Grand potential of free fermions on a two-dimensional net with coordination 2 and 4 at T = 1/4

The infinite net has sites A to E in each cell (r₁,r₂). The bonds are A–B, A–C, A–D(0,−1), A–E(0,−1), B–C, C–D, C–E, D–E, D–E(−1,0) and their translates, where a bare letter means cell 0. Spinless fermions hop with the one-particle matrix h, whose elements are −1 on every bond, with site energies 1 measured from the chemical potential. With Boltzmann's constant 1, bound W = 1/2 − T ln 2 − Ω, where Ω is the grand potential per site.

Bounds are rounded outwards (lower ones down, upper ones up), and the gaps between them come from the printed numbers.

Over h's eigenvalues ε, Ω = ⟨ε⟩/2 − T⟨ln 2cosh(ε/2T)⟩. So W is the mean of g(x) = (1/4) ln cosh(2√x) over the spectrum of x = h². As a sum of T ln(1 + x/ν²) over Matsubara frequencies ν, g has derivatives of alternating sign. The largest absolute row sum of h is 5, so x ≤ 25.

Summing the squares in a row of hᵏ gives the diagonal of h²ᵏ.
At A and C, h²: 5×1² = 5; h⁴: 5² + 2² + 8×1² = 37; h⁶: 9² + 2×8² + 7² + 5² + 4² + 5×2² + 10×1² = 329; h⁸: 37² + 24² + 2×15² + 3×13² + 2×10² + 7² + 3×4² + 12×2² + 14×1² = 3261.
At B, h²: 3×1² = 3; h⁴: 3² + 6×1² = 15; h⁶: 3×5² + 2×2² + 8×1² = 91; h⁸: 15² + 4×8² + 2×7² + 2×4² + 8×2² + 12×1² = 655.
At D and E, h²: 5×1² = 5; h⁴: 5² + 2² + 10×1² = 39; h⁶: 10² + 9² + 2×8² + 4² + 2×2² + 18×1² = 351; h⁸: 39² + 24² + 2×15² + 2×13² + 2×10² + 4×8² + 10×2² + 18×1² = 3399.

For k = 0, 1, …, the moments mₖ = ⟨xᵏ⟩ begin 1, 23/5, 167/5, 1451/5, 2795, 142943/5, 1517123/5, 16505379/5. The means of (25 − x)xᵏ begin 102/5, 408/5, 2724/5, 4460, 206432/5, 2056452/5.

A Gauss, Radau or Lobatto rule replaces the spectrum by a few weighted nodes with the same moments up to order K, fixing none, one or both ends of x's range as nodes. The others are the roots of a polynomial that is orthogonal under the weight which vanishes at those ends. The rule integrates a Hermite interpolant of g, whose remainder has one sign, so rules with a node at 0 give lower bounds and the others upper bounds.
K = 1: Lobatto gives (102/125) g(0) + (23/125) g(25), so W ≥ 0.428.
   Gauss gives g(23/5), so W ≤ 0.900.
K = 2: Radau gives (306/835) g(0) + (529/835) g(167/23), so W ≥ 0.743.
   Radau gives (34/35) g(4) + (1/35) g(25) ≈ 0.8032 + 0.0665, so W ≤ 0.870.
K = 3: Lobatto gives 0.3271 g(0) + 0.66701 g(227/34) + 0.005868 g(25) ≈ 0 + 0.7462 + 0.0137, so W ≥ 0.759.
   Gauss, from the roots of 51x² − 569x + 914, gives 0.6347 g(1.946) + 0.36533 g(9.2112) ≈ 0.3333 + 0.4911, so W ≤ 0.825.
K = 4: Radau, from the roots of 1371x² − 19777x + 57106, gives 0.2088 g(0) + 0.5674 g(3.993) + 0.2238 g(10.43) ≈ 0 + 0.4686 + 0.3226, so W ≥ 0.791.
   Radau, from the roots of 4641x² − 48467x + 69926, gives 0.5916 g(1.729) + 0.40725 g(8.7142) + 0.001130 g(25) ≈ 0.287 + 0.531 + 0.003, so W ≤ 0.821.
K = 5: Lobatto, from the roots of 104889x² − 1467441x + 4064423, gives 0.1999 g(0) + 0.55655 g(3.804) + 0.24338 g(10.19) + 0.00014891 g(25) ≈ 0 + 0.446 + 0.346 + 0.0003, so W ≥ 0.792.
   Gauss, from the roots of 29808x³ − 498399x² + 2004845x − 1226042, gives 0.3470 g(0.7425) + 0.4771 g(5.086) + 0.1759 g(10.89) ≈ 0.0921 + 0.4553 + 0.2598, so W ≤ 0.808.

Gaps are relative to the last row's midpoint, W ≈ 0.801, and some odd K are skipped.
K | W ≥ | W ≤ | gap/W
6 | 0.7972 | 0.8059 | 1.1%
7 | 0.7978 | 0.8026 | 0.60%
8 | 0.7997 | 0.8024 | 0.34%
10 | 0.80044 | 0.80135 | 0.11%
12 | 0.80063 | 0.80096 | 0.041%
14 | 0.80073 | 0.80085 | 0.015%
16 | 0.800763 | 0.800804 | 0.0051%
18 | 0.800775 | 0.800790 | 0.0019%
20 | 0.8007793 | 0.8007849 | 0.00070%
These rules and 20 exact moments took 0.3 s. The high-temperature series begins 23/10 − 167/15 + 23216/225 − 76024/63 ≈ −1112, with growing terms. At K = 8, knowing only x ≤ 50 gives W ≤ 0.8025, and having no ceiling W ≤ 0.8026, which multiply the gap by 1.0 and 1.1.

The derivatives of ½√x tanh(√x/2T) and of √x alternate too. At K = 20, the first gives the energy −0.451373 ≤ ⟨H − μN⟩ ≤ −0.451322 per site, hence for the entropy s = (⟨H − μN⟩ − Ω)/T, 0.09077 ≤ s ≤ 0.09100. The second gives −0.4636 ≤ Ω ≤ −0.4595 at T = 0.